A ladder of bounds on the lowest ¹Σ⁺, ³Σ⁺ and ³Π levels of BeH₂⁴⁺ (line with spacings R and 5R/4, R = 1.25 bohr)

Two electrons move in the continuum around fixed nuclei: H(1), Be and H(2) lie on a line in that order, with spacings R and 5R/4, where R = 1.25. In atomic units Ĥ = h₁ + h₂ + 1/r₁₂, with h = −∇²/2 − 1/r_H(1) − 4/r_Be − 1/r_H(2). Energies omit the nuclear repulsion, 4/1.25 + 4/1.5625 + 1/2.8125 ≈ 6.116. The point group is C∞v, of whose rotations about the z axis only multiples of 45° are used to sort the states. In each of the sectors ¹Σ⁺ (totally symmetric), ³Σ⁺ and ³Π (transforming like x), the levels are E₀ ≤ E₁ ≤ …, with each multiplet counted once. Enclose E₀.

Bounds are rounded outwards (lower ones and ρ down, upper ones up). Percentage gaps come from the printed numbers.

The simplest bound unites the centres. With the hydrogen-like g_A = −∇²/2 − 6/r_A, h = (1/6)g_H(1) + (2/3)g_Be + (1/6)g_H(2), so dropping the repulsion and filling each g's shells gives at least −36 for singlets (1s²) and −22.5 for triplets (1s 2s). The states of h below −0.91 are counted by the eigenvalues above 1 of its Birman–Schwinger kernel. Expanding that in 1950 Sturmians, with a bound on the rest, shows that eigenvalue number 31 is at most 0.936, so there are only 30: 10×σ + 6×π + 3×δ + φ. Gaussian orbitals |i⟩ approximate those, and 7×σ + 3×π + δ more allow for correlation. Bounds on their residuals prove h ≥ Σ eᵢ|i⟩⟨i| − 0.91(1 − P), where P projects on all 45. These are the main ones used below, with their radius about the centre of charge, their mean inverse distance from each kind of centre (which shows where they sit) and their e:

orbital | √⟨r²⟩ | ⟨1/r_H(1)⟩ | ⟨1/r_Be⟩ | ⟨1/r_H(2)⟩ | e
1σ | 0.437 | 0.80 | 4.00 | 0.64 | −9.444
2σ | 1.28 | 1.25 | 1.04 | 0.66 | −3.745
3σ | 1.47 | 0.67 | 1.05 | 0.95 | −3.402
1π | 1.24 | 0.67 | 1.08 | 0.56 | −3.210
4σ | 1.9 | 0.65 | 0.69 | 0.84 | −2.200
2π | 2.1 | 0.56 | 0.58 | 0.56 | −1.892
5σ | 2.4 | 0.61 | 0.65 | 0.53 | −1.837
3π | 2.7 | 0.43 | 0.56 | 0.39 | −1.637
4π | 3.1 | 0.40 | 0.38 | 0.41 | −1.166

¹Σ⁺ has 17·18/2 (σ⊗σ) + 9·10/2 (π⊗π) + 4·5/2 (δ⊗δ) + 1·2/2 (φ⊗φ) = 209 configurations. ³Σ⁺ has 17·16/2 (σ⊗σ) + 9·8/2 (π⊗π) + 4·3/2 (δ⊗δ) = 178 configurations. ³Π has 17·9 (σ⊗π) + 9·4 (π⊗δ) + 4·1 (δ⊗φ) = 193 configurations. Without repulsion a configuration has its bare energy, the sum of its e. A state with an electron outside P is only known to lie above −9.444 − 0.91 = −10.354, a ceiling on every bound from these orbitals. Bazley's projection restores part of the repulsion: by Cauchy–Schwarz, 1/r₁₂ is at least the operator that is (Q r₁₂ Q)⁻¹ on a set Q of configurations and 0 elsewhere, so that replacement lowers every level.

Alone in Q, a configuration is lifted by 1/⟨r₁₂⟩, which is less than its true ⟨1/r₁₂⟩, while the others stay at their bare energies. The lowest few are:

sector | configuration | bare | ⟨r₁₂⟩ | bare + 1/⟨r₁₂⟩ | ⟨1/r₁₂⟩
¹Σ⁺ | (1σ)² | −9.444 − 9.444 = −18.888 | 0.5472 | −17.06 | 2.50
¹Σ⁺ | 1σ 2σ | −9.444 − 3.745 = −13.189 | 1.197 | −12.35 | 1.08
¹Σ⁺ | 1σ 3σ | −9.444 − 3.402 = −12.846 | 1.430 | −12.15 | 0.981
¹Σ⁺ | 1σ 4σ | −9.444 − 2.200 = −11.644 | 1.792 | −11.09 | 0.680
³Σ⁺ | 1σ 2σ | −9.444 − 3.745 = −13.189 | 1.271 | −12.40 | 0.929
³Σ⁺ | 1σ 3σ | −9.444 − 3.402 = −12.846 | 1.455 | −12.16 | 0.795
³Σ⁺ | 1σ 4σ | −9.444 − 2.200 = −11.644 | 1.797 | −11.09 | 0.647
³Σ⁺ | 1σ 5σ | −9.444 − 1.837 = −11.281 | 2.265 | −10.84 | 0.591
³Π | 1σ 1π | −9.444 − 3.210 = −12.654 | 1.241 | −11.85 | 0.966
³Π | 1σ 2π | −9.444 − 1.892 = −11.336 | 1.992 | −10.83 | 0.581
³Π | 1σ 3π | −9.444 − 1.637 = −11.081 | 2.552 | −10.69 | 0.514
³Π | 1σ 4π | −9.444 − 1.166 = −10.610 | 2.959 | −10.27 | 0.383

With Q made of all configurations of the lowest orbitals (39 s in all), each sector's first two levels are bounded as follows:

orbitals | size of Q in ¹Σ⁺ | E₀ ≥ | E₁ ≥ | size of Q in ³Σ⁺ | E₀ ≥ | E₁ ≥ | size of Q in ³Π | E₀ ≥ | E₁ ≥
1 | 1 | −17.061 | −13.189 | 0 | −13.189 | −12.846 | 0 | −12.654 | −11.336
2 | 3 | −17.054 | −12.846 | 1 | −12.846 | −12.402 | 0 | −12.654 | −11.336
3 | 6 | −17.002 | −12.350 | 3 | −12.395 | −12.159 | 0 | −12.654 | −11.336
5 | 7 | −16.998 | −12.350 | 3 | −12.395 | −12.159 | 3 | −11.843 | −11.336
8 | 13 | −16.991 | −12.343 | 7 | −12.393 | −12.157 | 8 | −11.841 | −11.081
12 | 25 | −16.974 | −12.308 | 16 | −12.364 | −12.136 | 14 | −11.839 | −11.081
18 | 47 | −16.970 | −12.305 | 34 | −12.363 | −12.135 | 36 | −11.813 | −10.832
30 | 83 | −16.961 | −12.296 | 63 | −12.356 | −12.129 | 81 | −11.805 | −10.819
36 | 140 | −16.908 | −12.268 | 115 | −12.337 | −12.109 | 122 | −11.786 | −10.818
45 | 209 | −16.697 | −12.231 | 178 | −12.313 | −12.091 | 193 | −11.757 | −10.800

For a normalized ψ of K symmetrized correlated Gaussians, λ = ⟨Ĥ⟩ is an upper bound and r = (Ĥ − λ)ψ is the residual. If λ < ρ ≤ E₁, then (Ĥ − E₀)(Ĥ − ρ) ≥ 0, which gives Temple's E₀ ≥ λ − ‖r‖²/(ρ − λ). Even with half its kinetic energy, h is certified to stay above −18.5. So with T the electrons' kinetic energy and any s > 0, Ĥ + c ≥ (T + s)/2 for c = 37 + s/2. Dividing the product by Ĥ + c discounts the residual's short wavelengths, and gives the weighted bound E₀ ≥ λ − μ(ρ + c)/(ρ − λ) for a certified μ ≥ 2⟨r|(T + s)⁻¹|r⟩. Both norms are rounded up far enough to cover the rounding of λ.

¹Σ⁺ has ρ = −12.231, s = 10 and c = 42:

K | λ | ‖r‖² | μ | Temple's bound | weighted bound | seconds
2 | −16.199 | 119 | 0.712 | −46.2 | −21.541 | 0.09
4 | −16.447 | 83.1 | 0.201 | −36.2 | −17.867 | 0.2
8 | −16.526 | 39.4 | 0.0282 | −25.70 | −16.722 | 0.4
16 | −16.5381 | 18.0 | 0.00450 | −20.72 | −16.5693 | 0.9
32 | −16.54004 | 7.52 | 0.000544 | −18.29 | −16.54380 | 2.0
64 | −16.540255 | 2.46 | 4.53×10⁻⁵ | −17.112 | −16.540568 | 5.4
128 | −16.5402714 | 1.30 | 3.44×10⁻⁶ | −16.842 | −16.5402952 | 16

In the last row ρ − λ = 4.3092714, so the weighted bound subtracts 3.44×10⁻⁶·29.769/4.3092714 ≤ 0.0000238.

³Σ⁺ has ρ = −12.091, s = 10 and c = 42:

K | λ | ‖r‖² | μ | Temple's bound | weighted bound | seconds
4 | −12.073 | 54.9 | 0.197 | no bound | no bound | 0.2
8 | −12.204 | 42.1 | 0.126 | −384.8 | −45.554 | 0.4
16 | −12.281 | 29.4 | 0.0393 | −167.1 | −18.468 | 1
32 | −12.299 | 13.7 | 0.00670 | −78.2 | −13.263 | 2.1
64 | −12.3022 | 5.78 | 0.000697 | −39.7 | −12.4010 | 5.2
128 | −12.30252 | 2.24 | 6.10×10⁻⁵ | −22.9 | −12.31115 | 14
256 | −12.30254 | 0.976 | 9.07×10⁻⁶ | −16.92 | −12.30383 | 50

In the last row ρ − λ = 0.21154, so the weighted bound subtracts 9.07×10⁻⁶·29.909/0.21154 ≤ 0.00129.

³Π has ρ = −10.8, s = 10 and c = 42 (its Gaussians also reach ³Φ, which Bazley's bound puts above −10.354):

K | λ | ‖r‖² | μ | Temple's bound | weighted bound | seconds
4 | −11.657 | 51.6 | 0.151 | −71.9 | −17.155 | 0.3
8 | −11.726 | 27.6 | 0.0274 | −41.6 | −12.650 | 0.5
16 | −11.741 | 12.1 | 0.00670 | −24.6 | −11.964 | 1.2
32 | −11.7452 | 6.05 | 0.00109 | −18.15 | −11.7812 | 2.9
64 | −11.74568 | 2.85 | 0.000192 | −14.76 | −11.75202 | 7.2
128 | −11.74575 | 1.56 | 5.30×10⁻⁵ | −13.40 | −11.74750 | 20
256 | −11.745767 | 1.38 | 1.18×10⁻⁵ | −13.21 | −11.746157 | 68

In the last row ρ − λ = 0.945767, so the weighted bound subtracts 1.18×10⁻⁵·31.2/0.945767 ≤ 0.000390.

Here are the lower bounds together. In brackets is each one's gap to the best upper bound, relative to the ionization energy (the ion's ground energy, from a separate trial function, less this level's upper bound: −9.441 + 16.540 = 7.099 for ¹Σ⁺, −9.441 + 12.302 = 2.861 for ³Σ⁺, −9.441 + 11.745 = 2.304 for ³Π).

method | ¹Σ⁺ | ³Σ⁺ | ³Π
united centres | −36 (274%) | −22.5 (356%) | −22.5 (467%)
bare | −18.888 (33%) | −13.189 (31%) | −12.654 (39%)
Bazley, one configuration | −17.061 (7.3%) | −12.846 (19%) | −11.849 (4.5%)
Bazley, 45 orbitals | −16.697 (2.2%) | −12.313 (0.37%) | −11.757 (0.49%)
Temple | −16.842 (4.3%) | −16.92 (161%) | −13.21 (64%)
weighted | −16.5402952 (0.00034%) | −12.30383 (0.045%) | −11.746157 (0.017%)
E₀ ∈ | [−16.5402952, −16.5402714] | [−12.30383, −12.30254] | [−11.746157, −11.745767]

³Σ⁺ − ¹Σ⁺ is in [4.2364414, 4.2377552], and the first row whose bound on ³Σ⁺ proves that order is "bare". ³Π − ¹Σ⁺ is in [4.7941144, 4.7945282], and the first row whose bound on ³Π proves that order is "bare". Adding at least 6.115 for the centres puts ¹Σ⁺ above −10.426, at least 3.171 above separated ground-state Be²⁺ + H⁺ + H⁺ (at most −(4 − 5/16)² ≤ −13.597, by a screened 1s² trial function). Adding at least 6.115 for the centres puts ³Σ⁺ above −6.189, at least 2.311 above separated ground-state Be³⁺ + H + H⁺ (−8 − 1/2 = −8.5). The lowest triplet is ³Σ⁺, as the same methods give ³Π ≥ −11.746157, ³Δ ≥ −10.658 and at least −10.354 in every other sector. The last trial functions have these means, which are not bounds (Σ runs over the electrons, and equivalent centres are averaged):

state | kinetic energy | r₁₂ | 1/r₁₂ | Σ1/r_H(1) | Σ1/r_Be | Σ1/r_H(2)
¹Σ⁺ | 13.644 | 0.619 | 2.189 | 1.614 | 7.370 | 1.278
³Σ⁺ | 9.752 | 1.40 | 0.837 | 2.029 | 4.889 | 1.307
³Π | 9.585 | 1.42 | 0.844 | 1.437 | 4.889 | 1.181